The magnetization curve of the spin-1 XXZ comb with biquadratic exchange

Each cell n ∈ ℤ has spins aₙ and bₙ of length 1 (ħ = 1), and

H = H₀ − h Sᶻ_total, with H₀ = Σₙ [aˣₙaˣₙ₊₁ + aʸₙaʸₙ₊₁ + 0.5 aᶻₙaᶻₙ₊₁ + 0.75 (aˣₙbˣₙ + aʸₙbʸₙ) + 0.375 aᶻₙbᶻₙ + (aₙ·aₙ₊₁)²].

Bound M, the ground state's Sᶻ per cell, for h ≥ 0.

Bounds on energies, M and h are rounded outwards (lower ones down, upper ones up). Widths come from the printed bounds.

Let e(h) be the ground-state energy per cell. At h = 2.7, the translates of

K = aˣ₁aˣ₂ + aʸ₁aʸ₂ + 0.5 aᶻ₁aᶻ₂ + 0.75 (aˣ₁bˣ₁ + aʸ₁bʸ₁) + 0.375 aᶻ₁bᶻ₁ + (a₁·a₂)² − 1.6 aᶻ₁ − 1.1 aᶻ₂ − 2.7 bᶻ₁

add up to H. The lowest sectors of K begin at −1.735 for total Sᶻ = 0 (7 states), −2.396 for 1 (6), −3.965 for 2 (3) and −3.525 for 3 (1). So e(2.7) ≥ −3.965.

Below, L ≤ e comes in the same way from clusters of up to seven spins, with optimized weights. These are separate certificates, which are not printed, and L(2.7) = −3.742 improves on the bound from K. A matrix-product state with ⟨H₀⟩ ≤ ε and magnetization m (both rounded safely) gives e ≤ U = ε − hm, rounded up. Reversing all spins shows that M ≥ 0 for h > 0. A ground state at h is a trial state at h′, so (h′ − h)M ≤ U(h) − L(h′), and the best h′ on each side gives the last column. A cluster certificate proves M = 2 for h > 3.553.

h | ε | m | U | L | proved M
0 | −0.2628 | 0 | −0.2628 | −0.297 | within ±0.30
0.3 | −0.2053 | 0.3413 | −0.3076 | −0.352 | 0.03 to 0.80
0.6 | −0.0245 | 0.7305 | −0.4628 | −0.545 | 0.36 to 1.42
0.9 | 0.4457 | 1.3897 | −0.805 | −0.888 | 0.86 to 1.60
1.2 | 0.5685 | 1.5097 | −1.2431 | −1.329 | 1.18 to 1.65
1.5 | 0.6441 | 1.5662 | −1.7052 | −1.774 | 1.36 to 1.69
1.8 | 0.7134 | 1.6083 | −2.1815 | −2.239 | 1.43 to 1.74
2.1 | 0.7885 | 1.6468 | −2.6697 | −2.722 | 1.49 to 1.77
2.4 | 0.8766 | 1.686 | −3.1698 | −3.223 | 1.55 to 1.80
2.7 | 0.9857 | 1.7287 | −3.6817 | −3.742 | 1.60 to 1.83
3 | 1.1295 | 1.779 | −4.2075 | −4.265 | 1.65 to 1.87
3.3 | 1.3452 | 1.8473 | −4.7508 | −4.789 | 1.69 to 1.92
3.6 | 1.875 | 2 | −5.325 | −5.325 | 2

The trial magnetization rises at every step of this grid until it saturates.

At h = 1.8, the rows 0.9 and 2.7 give (−0.888 + 2.1815)/0.9 ≤ M ≤ (−2.1815 + 3.742)/0.9. That interval depends on the cluster (a run of sites in the order a₁, b₁, a₂, …) as follows.

best of up to three clusters of each length, by the sum of both L | L(0.9) | L(2.7) | M(1.8) | width, as a part of saturation | time
a₁b₁a₂ | −1.31 | −3.965 | 0.96 to 1.99 | 52% | 0.05 s
a₁…b₂ | −1.252 | −3.952 | 1.03 to 1.97 | 47% | 0.07 s
a₁…a₃ | −0.927 | −3.815 | 1.39 to 1.82 | 22% | 0.1 s
a₁…b₃ | −0.916 | −3.81 | 1.40 to 1.81 | 21% | 0.3 s
first table (up to 7 spins) | −0.888 | −3.742 | 1.43 to 1.74 | 16% | 0.7 s

The rounded table can't prove an exactly flat plateau, but it limits how wide one can be. A state of magnetization M has ⟨H₀⟩ ≥ L + hM for every row of the first table. To be a ground state it must lie at or below every trial energy, which is possible only between the fields listed here for chosen values of M.

M | ⟨H₀⟩ ≥ | lowest h | highest h
0 | −0.297 | 0 | (−0.2053 + 0.297)/0.3413 ≤ 0.27
1 | 0.055 | (0.055 + 0.2053)/(1 − 0.3413) ≥ 0.39 | (0.4457 − 0.055)/(1.3897 − 1) ≤ 1.01